Cutting the dianion of [16]annulene into fragments: lower bounds in the extended Hubbard model

The neutral parent is C₁₆H₁₆, with the SMILES C1=CC=CC=CC=CC=CC=CC=CC=C1. Its 16 carbons, numbered in that order, have one π orbital each, and the 16 bonds are 1–2–…–16 and 1–16. The Hamiltonian is H = −t Σ hᵢⱼ + U Σ nᵢ↑nᵢ↓ + V Σ (nᵢ − 1)(nⱼ − 1), where hᵢⱼ = Σσ (c†ᵢσ cⱼσ + h.c.) hops along a bond. Here t = 1, U = 4 and V = 1 on the bonds, so energies are in units of t.

We bound E₀, the lowest energy of this finite lattice model with 18 π electrons, using interacting pieces of at most four atoms.

Bounds are rounded outwards (lower ones down, upper ones up). Gaps and percentages come from the printed numbers.

From above, the best determinant found, which breaks spin symmetry with |n↑ − n↓| up to 0.61, gives −3.281 and a matrix-product state of bond dimension 200 gives E₀ ≤ −5.228, with a hopping energy of −18.0. For a lower bound, put xᵢ = nᵢ − 1 and qᵢ = xᵢ²/2. Since Σxᵢ = 2, the on-site terms equal 4Σqᵢ + 4, and any multiple μ(Σxᵢ − 2) can be subtracted. If H is cut into pieces, E₀ is at least the sum of their lowest eigenvalues, each taken over all electron numbers N and spins S (Anderson's bound).

Start with the bonds. Each term is shared equally among those of the 16 pieces that contain it. Here μ = 3, which leaves a constant of 10. Like pieces share a row.

piece | how many | N, S | energy ≥
−h₁₂ + 2(q₁ + q₂) − (3/2)(x₁ + x₂) + x₁x₂ | 16 | 2, 0 | −1.562

So E₀ ≥ 10 − 16×1.562 = −14.992.

The next table tunes the shares, then adds a free-electron piece that spans the whole graph (its minimum is −Σ|one-electron levels|), and then lets overlapping pieces trade terms Sᵢ·Sⱼ, xᵢxⱼ and longer hops that cancel in the sum. Each entry has its own tuned μ.

pieces | how many | atoms in each | equal | tuned | free piece | trades | gap/hopping energy | seconds
bonds | 16 | 2 | −14.74 | −14.74 | −10.56 | −10.56 | 30% | 0.3
stars (an atom and its neighbours) | 16 | 3 | −8.98 | −8.24 | −8.16 | −7.48 | 13% | 0.5
connected sets of four | 16 | 4 | −8.00 | −6.94 | −6.94 | −6.68 | 8.1% | 0.8

For the connected sets of four, the three steps remove 38%, 0% and 9% of the equal shares' gap.

Here is a whole certificate on the connected sets of four, with the shares from the column “trades” rounded. Here μ = 1.44, which leaves a constant of 6.88. Copies are images under the symmetries of H. A piece's slack is its mean in the symmetry-averaged trial state less its bound.

piece | copies | N, S | energy ≥ | slack
−0.27(h₁₂ + h₃₄) − 0.03(h₁₃ + h₂₄) − 0.07h₁₄ − 0.39h₂₃ + 0.26(q₁ + q₄) + 1.74(q₂ + q₃) − 0.1(x₁ + x₄) − 0.56(x₂ + x₃) + 0.15(x₁x₂ + x₃x₄) + 0.7x₂x₃ − 0.04(S₁·S₂ + S₃·S₄) + 0.08S₂·S₃ | 16 | 4, 0 | −0.709 | 0.079
−0.07(h₁₂ + h₁,₁₆ + h₂₃ + h₃₄ + h₄₅ + h₅₆ + h₆₇ + h₇₈ + h₈₉ + h₉,₁₀ + h₁₀,₁₁ + h₁₁,₁₂ + h₁₂,₁₃ + h₁₃,₁₄ + h₁₄,₁₅ + h₁₅,₁₆) + 0.06(h₁₃ + h₁,₁₅ + h₂₄ + h₂,₁₆ + h₃₅ + h₄₆ + h₅₇ + h₆₈ + h₇₉ + h₈,₁₀ + h₉,₁₁ + h₁₀,₁₂ + h₁₁,₁₃ + h₁₂,₁₄ + h₁₃,₁₅ + h₁₄,₁₆) + 0.07(h₁₄ + h₁,₁₄ + h₂₅ + h₂,₁₅ + h₃₆ + h₃,₁₆ + h₄₇ + h₅₈ + h₆₉ + h₇,₁₀ + h₈,₁₁ + h₉,₁₂ + h₁₀,₁₃ + h₁₁,₁₄ + h₁₂,₁₅ + h₁₃,₁₆) − 0.12(x₁ + x₂ + x₃ + x₄ + x₅ + x₆ + x₇ + x₈ + x₉ + x₁₀ + x₁₁ + x₁₂ + x₁₃ + x₁₄ + x₁₅ + x₁₆) | 1 | free | −2.395 | 0.362

So E₀ ≥ 6.88 − 16×0.709 − 2.395 = −6.859. The slacks of all copies add up to 1.626, which is this certificate's gap up to rounding, and 78% of that lies in the piece on {1, 2, 3, 4} and its images. The best entry in the table of all the cuts gives −6.68 ≤ E₀ ≤ −5.228.